Quantum bond vibrations in a C₁₉H₁₃⁻ skeleton with one five-membered ring, one six-membered ring and two seven-membered rings

In a Su–Schrieffer–Heeger model without Coulomb terms, 20 π electrons in all, each of spin ½, move on 19 carbon atoms, bonded along 1–2–3–4–5–1, 3–10–9–8–7–6–4, 7–15–14–13–12–11–8, 11–19–18–17–16–12. The one-electron matrix h has −t on each of the 22 bonds, and each t is the coordinate of its own untruncated oscillator, with the potential (t − 1)²/κ and the quantum ω. In units of an unstrained bond's hopping, κ = 0.4 and ω = 0.1. Enclose the ground energy E, counted from the free oscillators' zero-point energy.

Bounds are rounded outwards (lower ones down, upper ones up), and both terms of a bond's energy are rounded so as to lower it. The tables' gaps come from the printed numbers.

At t = 1, det(x + h) = (x − 1)(x + 1)(x¹⁷ − 21x¹⁵ + 179x¹³ − 2x¹² − 799x¹¹ + 24x¹⁰ + 2009x⁹ − 102x⁸ − 2842x⁷ + 186x⁶ + 2122x⁵ − 132x⁴ − 715x³ + 16x² + 75x + 6). The occupied Hückel levels are −2.451, −2.222, −1.819, −1.606, −1.384, −1.138, −1.000, −0.807, −0.501, 0.088, which before rounding give −25.682. A Lewis structure that doubles 1–5, 3–10, 4–6, 7–15, 8–9, 11–19, 12–16, 13–14, 17–18, at t = 1.4, gives E ≤ −9·2.4 = −21.6.

At any geometry the electrons' energy is at least −tr|X| + μ, with X = h − μ, and tr|X| ≤ tr(A + XA⁻¹X)/2 for every matrix A > 0. That is quadratic in the t's, so H lies above a set of softened harmonic oscillators. For μ = 0 and a diagonal A, each atom adds −A/2. A bond gains −ct², with c the mean of 1/A on its two atoms, and its ground energy is −c/(1 − κc) + (ω/2)(√(1 − κc) − 1).
A = 1.9, as in McClelland's bound, gives E ≥ −19·0.95 − 22(0.6667 + 0.0056) = −32.8406. Better, take A = 1.8 on the 13 atoms with two bonds and 2.2 on the six atoms with three bonds:
eight bonds of type 2–2: c = 5/9, 1 − κc = 7/9, energy −0.7143 − 0.006
ten bonds of type 2–3: c = 50/99, 1 − κc = 79/99, energy −0.633 − 0.0054
four bonds of type 3–3: c = 5/11, 1 − κc = 9/11, energy −0.5556 − 0.0048
So E ≥ −(13·1.8 + 6·2.2)/2 − 8·0.7203 − 10·0.6384 − 4·0.5604 = −32.688.

From above, relaxing the bonds to t = 1 + κp, with p the bond order, moves the levels to −2.99, −2.73, −2.25, −2.00, −1.72, −1.41, −1.25, −1.01, −0.63, 0.10, at an elastic cost of 3.059. From the unrounded levels, that determinant gives E ≤ −28.735, and mixing in states with one phonon and one electron–hole pair gives E ≤ −28.792 (30 ms). The unrounded levels' HOMO–LUMO gap goes from 0.239 to 0.319. The tables give upper minus lower bound relative to the upper bound's gain over Hückel, here 3.110. The choice A = |X|, with μ at the Fermi level, makes the inequality exact at one geometry. At the relaxed one its diagonal is 1.67, 1.60, 1.91, 1.93, 1.59, 1.46, 1.92, 1.81, 1.61, 1.54, 1.89, 1.94, 1.48, 1.66, 1.49, 1.61, 1.67, 1.65, 1.63. The first two rows are worked above, and each later bound is a separate certificate with a full matrix A.
A | E ≥ | gap
a number | −32.8406 | 130%
by number of bonds | −32.688 | 125%
|X| with every t ≈ 1.23 | −29.168 | 12%
|X| at the relaxed geometry | −29.075 | 9.1%
optimized (10 ms) | −29.022 | 7.4%

At the relaxed geometry the comparison potential touches the true one and is convex, so for classical nuclei that geometry is the global minimum (to 10⁻⁶ in energy). The optimized A leaves frequencies of 0.55 to 0.90 times ω. Against the determinant it loses 0.287, 11% of that in the potential's minimum and 89% in zero-point energy, while the phonon admixture gains 0.057. Uncertified:
bonds | Hückel p | relaxed t | mean t in the lower bound
1–2 | 0.68 | 1.28 | 1.26
1–5 | 0.62 | 1.25 | 1.25
2–3 | 0.55 | 1.22 | 1.23
3–4, 8–11 | 0.42 | 1.16 | 1.17
3–10 | 0.59 | 1.24 | 1.22
4–5, 8–9 | 0.61 | 1.25 | 1.24
4–6 | 0.56 | 1.22 | 1.22
6–7 | 0.60 | 1.24 | 1.24
7–8 | 0.51 | 1.20 | 1.19
7–15 | 0.49 | 1.19 | 1.20
9–10 | 0.66 | 1.26 | 1.27
11–12 | 0.52 | 1.21 | 1.20
11–19 | 0.63 | 1.25 | 1.25
12–13 | 0.51 | 1.20 | 1.20
12–16 | 0.58 | 1.23 | 1.23
13–14 | 0.64 | 1.26 | 1.26
14–15 | 0.67 | 1.27 | 1.26
16–17 | 0.68 | 1.28 | 1.27
17–18 | 0.64 | 1.25 | 1.25
18–19 | 0.66 | 1.27 | 1.27

one change | range of relaxed t | E ≥, relaxed A | E ≥, optimized A | E ≤ | gap
ω = 0.03 | as above | −28.838 | −28.831 | −28.754 | 2.5%
ω = 0.3 | as above | −29.752 | −29.482 | −28.881 | 19%
ω = 0.5 | as above | −30.429 | −29.888 | −28.954 | 29%
ω = 1 | as above | −32.122 | −30.795 | −29.093 | 50%
κ = 0.1 | 1.04 to 1.07 | −26.530 | −26.526 | −26.461 | 8.3%
κ = 0.2 | 1.08 to 1.14 | −27.376 | −27.362 | −27.239 | 7.9%
κ = 0.3 | 1.12 to 1.21 | −28.223 | −28.194 | −28.015 | 7.7%
κ = 1.2 | 1.38 to 2.03 | unstable | −35.642 | −34.997 | 6.9%
κ = 1.5 | 1.44 to 2.33 | unstable | −38.162 | −37.414 | 6.4%